An electron in a disc with a magnetic field and a Robin wall: local-energy bounds

In effective atomic units, H = ½(−i∇ + A)² acts in the 2D continuum region r < 1, with ∂ψ/∂r = −0.25ψ at r = 1. The vector potential A_φ = 2r describes a uniform field B = 4. States go as e^(imφ). Bound E, the lowest level with m = 0, from both sides. Levels are counted within that sector.

Bounds, including intermediate ones, are rounded outwards (lower ones down, upper ones up). Gaps and shortfalls come from the printed numbers.

Here ½(m/r + A_φ)² = 2r². Since 2r² ≥ 0, and the lowest level without it is at least 0.235, E ≥ 0.2350.

Put r = x and write the radial function as f(x). On 0 < x < 1,
  Hf = [−x f″ − f′ + 4x³ f]/(2x).
The boundary condition is f′(1) = −(1/4)f(1). If f > 0 inside, E lies between the extremes of the local energy e = Hf/f (Barta). For e to stay finite, f needs f′(0) = 0.

For f = a₀ + a₁x + a₂x² that means a₁ = 0 and a₀ + 5a₁ + 9a₂ = 0, so f = 9 − x². Then e = (2 + 18x² − 2x⁴)/(9 − x²), which is least at x = 0 and greatest at x = 1, so 2/9 ≤ E ≤ 2.25.

Degree 3 allows:
  f = 11 − 7x² + 4x³,
  f′ = −14x + 12x²,
  f″ = −14 + 24x,
  2x·Hf = 28x − 36x² + 44x³ − 28x⁵ + 16x⁶,
  e = (14 − 18x + 22x² − 14x⁴ + 8x⁵)/(11 − 7x² + 4x³).
Expand both polynomials in x^j(1 − x)^(5 − j):
j | numerator | denominator | ratio
0 | 14 | 11 | 1.273
1 | 52 | 55 | 0.945
2 | 90 | 103 | 0.874
3 | 98 | 93 | 1.054
4 | 50 | 42 | 1.190
5 | 12 | 8 | 1.500
The denominators are positive, so f has no other zero and e is a weighted mean of the ratios. Rows 2 and 5, rounded outwards, prove 0.873 ≤ E ≤ 1.500.

Degree 7 does better:
  f = 601 − 346x² + 196x⁴ + 16x⁵ − 81x⁶ + 30x⁷,
  f′ = −692x + 784x³ + 80x⁴ − 486x⁵ + 210x⁶,
  f″ = −692 + 2352x² + 320x³ − 2430x⁴ + 1260x⁵,
  2x·Hf = 1384x − 732x³ − 400x⁴ + 1532x⁵ − 1470x⁶ + 784x⁷ + 64x⁸ − 324x⁹ + 120x¹⁰,
  e = (692 − 366x² − 200x³ + 766x⁴ − 735x⁵ + 392x⁶ + 32x⁷ − 162x⁸ + 60x⁹)/(601 − 346x² + 196x⁴ + 16x⁵ − 81x⁶ + 30x⁷).
Expand both polynomials in x^j(1 − x)^(9 − j):
j | numerator | denominator | ratio
0 | 692 | 601 | 1.15141
1 | 6228 | 5409 | 1.15141
2 | 24546 | 21290 | 1.15294
3 | 55366 | 48062 | 1.15197
4 | 79072 | 68656 | 1.15171
5 | 74477 | 64612 | 1.15268
6 | 46430 | 40317 | 1.15162
7 | 18684 | 16213 | 1.15241
8 | 4434 | 3848 | 1.15229
9 | 479 | 416 | 1.15144
Rows 0 and 2 prove 1.15141 ≤ E ≤ 1.15294. Subdivision sharpens that to 1.15141 ≤ E ≤ 1.15214, with e least at x = 0.

The next level in the sector is Δ ≈ 7.16 higher. Polynomials fitted to flatten e about a numerical solution's energy, checked exactly, give:
degree | lower | upper | gap/Δ | seconds
4 | 1.107 | 1.194 | 0.012 | 0.008
6 | 1.1493 | 1.1550 | 8.0e-4 | 0.01
8 | 1.152015 | 1.152061 | 6.4e-6 | 0.01
10 | 1.1520369 | 1.1520388 | 2.7e-7 | 0.02

At E ≈ 1.152 the eigenfunction's series begins 1 − 0.576x² + 0.333x⁴, and f/601 begins 1 − 0.576x² + 0.326x⁴ + 0.0266x⁵. The printed f of degree 7 has ⟨r⟩ ≈ 0.6137, against 0.6137 for the eigenfunction (both uncertified). Its bounds are 1.0e-4 Δ apart, while its mean energy agrees with E to 1e-8 Δ. The comparison bound falls short of the best upper bound by 0.13 Δ (potential's minimum).

The sector's lowest level of H + gr² is concave in g, with slope ⟨r²⟩. Local-energy bounds put it above 1.19561 at g = 0.1, above 1.10824 at g = −0.1 and below 1.15204 at g = 0. The two chords give 0.4357 ≤ ⟨r²⟩ ≤ 0.4380.